Certifying the spin gap of thiazole in the Pariser–Parr–Pople model

The molecule is C₃H₃NS, with the SMILES c1cscn1. Its five heavy atoms, numbered in that order, have one π orbital each, and the five bonds are 1–2–3–4–5 and 1–5. The Hamiltonian is H = −t Σ hᵢⱼ + Σ εᵢnᵢ + U Σ nᵢ↑nᵢ↓ + Σ Vᵢⱼ(nᵢ − zᵢ)(nⱼ − zⱼ), where hᵢⱼ = Σσ (c†ᵢσ cⱼσ + h.c.) hops along a bond. Here t = 2.4 eV and U = 11.26 eV. The site energy εᵢ is −8 eV on sulfur 3, −2 eV on nitrogen 5, and 0 elsewhere. The core charge zᵢ is 2 on atom 3, and 1 elsewhere. The geometry is idealized as flat, with bonds of 1.4 Å and regular rings. The last sum has each pair of atoms once. At r Å apart, Vᵢⱼ is Ohno's form U/√(1 + (Ur/14.4)²) rounded to 0.01 eV, which at the shortest distances gives 7.59 eV at 1.40 Å and 5.54 eV at 2.265 Å.

For six π electrons in this finite lattice model, E(S) is the lowest energy with total spin S. Which spin lies lowest, and by how much?

Bounds are rounded outwards (lower ones down, upper ones up). Gaps and percentages come from the rounded numbers.

The Hückel levels are −9.373, −4.384, −1.696, 2.102 and 3.352 eV, so six free electrons close a shell below a gap of 3.798 eV. Atom by atom, the frontier orbitals are (0.52, 0.65, −0.06, −0.48, −0.28) at −1.696 eV and (0.12, −0.47, 0.29, −0.74, 0.36) at 2.102 eV.

S | multiplets | free electrons | E(S) ≤ (numerical eigenvector)
0 | 50 | −30.91 | −19.461
1 | 45 | −27.11 | −15.240
2 | 5 | −19.37 | −10.932

The trial states suggest Δ = E(1) − E(0) ≈ 4.221 eV, but a positive lower bound on Δ needs a lower bound on E(1) above −19.461 eV. We minimize ⟨H⟩ over moments for which ⟨A†B⟩ is a positive semidefinite matrix, and verify the dual solution in interval arithmetic. The sector enters as ⟨A†Z⟩ = 0 for Z = Σnᵢ − 6 and the total Sᶻ − S and S⁺, which annihilate a multiplet's top state. Operators that lead to an impossible sector are set to annihilate the state. Rung 0 draws A and B from 1, cᵢσ, nᵢ, nᵢ↑nᵢ↓, cᵢ↑cᵢ↓ and the spins Sᵢ, and each later rung adds a family, all together with adjoints, spin-rotated images and i ↔ j.

rung | added | moments | seconds | E(0) ≥ | E(1) ≥ | Δ ≥ | Δ ≤
0 | – | 80 and 145 | 0.2 | −22.611 | −17.372 | 2.089 | 7.371
1 | nᵢ↓cᵢ↑ on the 5 atoms | 110 and 205 | 0.2 | −20.993 | −16.935 | 2.526 | 5.753
2 | c†c and cc on all 10 pairs (the D, Q and G conditions) | 260 and 595 | 1.9 | −19.497 | −15.252 | 4.209 | 4.257
3 | Sᶻᵢcⱼ↑ + S⁻ᵢcⱼ↓ on the 5 bonds | 325 and 725 | 2.6 | −19.497 | −15.252 | 4.209 | 4.257
4 | nᵢcⱼ↑ on the 5 bonds | 440 and 965 | 3.7 | −19.497 | −15.252 | 4.209 | 4.257
5 | c†ⱼ↓cᵢ↑cᵢ↓ on the 5 bonds | 595 and 1275 | 6.1 | −19.479 | −15.252 | 4.209 | 4.239

Rung 0 is the first to prove Δ > 0, and the last bracket is 0.71% as wide as the expected gap. For the other spins, a certified diagonalization gives E(2) ≥ −10.933 eV. So the ground state is a singlet, and these bounds put every other spin at least 4.209 eV higher. Here the sectors are small enough for verified Cholesky factorizations of H − E. With the numerical eigenvectors they give −19.4614 ≤ E(0) ≤ −19.4613 eV and −15.2402 ≤ E(1) ≤ −15.2401 eV, so 4.2211 ≤ Δ ≤ 4.2213 eV. The differences of each rung's two lower bounds, 4.058, 4.245, 4.245, 4.245 and 4.227 eV from rung 1 on, are only estimates. At rung 5, a rotation-invariant mixture with only ⟨S²⟩ ≥ 2 has 595 moments and gives E(1) ≥ −16.711 eV, a loss of 1.459 eV. Keeping Sᶻ = 1 but dropping the condition on S⁺ gives −15.252 eV, with no loss at these digits.

Some uncertified moments at rung 5, beside the trial states', are:

moment | S = 0, optimum | S = 0, trial | S = 1, optimum | S = 1, trial
⟨Sᶻ₁⟩ | 0.000 | 0.000 | 0.171 | 0.170
⟨Sᶻ₂⟩ | 0.000 | 0.000 | 0.121 | 0.118
⟨Sᶻ₃⟩ | 0.000 | 0.000 | 0.331 | 0.333
⟨Sᶻ₄⟩ | 0.000 | 0.000 | 0.371 | 0.376
⟨Sᶻ₅⟩ | 0.000 | 0.000 | 0.006 | 0.002
⟨h₁₂⟩ | 1.316 | 1.319 | 0.881 | 0.884
⟨h₁₅⟩ | 1.278 | 1.281 | 1.239 | 1.251
⟨h₂₃⟩ | 1.120 | 1.122 | 0.900 | 0.909
⟨h₃₄⟩ | 1.328 | 1.331 | 0.128 | 0.115
⟨h₄₅⟩ | 1.164 | 1.167 | 0.898 | 0.898
electrons per orbital at −4.384 | 1.953 | 1.954 | 1.831 | 1.837
electrons per orbital at −1.696 | 1.931 | 1.934 | 1.384 | 1.379
electrons per orbital at 2.102 | 0.284 | 0.281 | 1.060 | 1.069
electrons per orbital at 3.352 | 0.072 | 0.070 | 0.097 | 0.086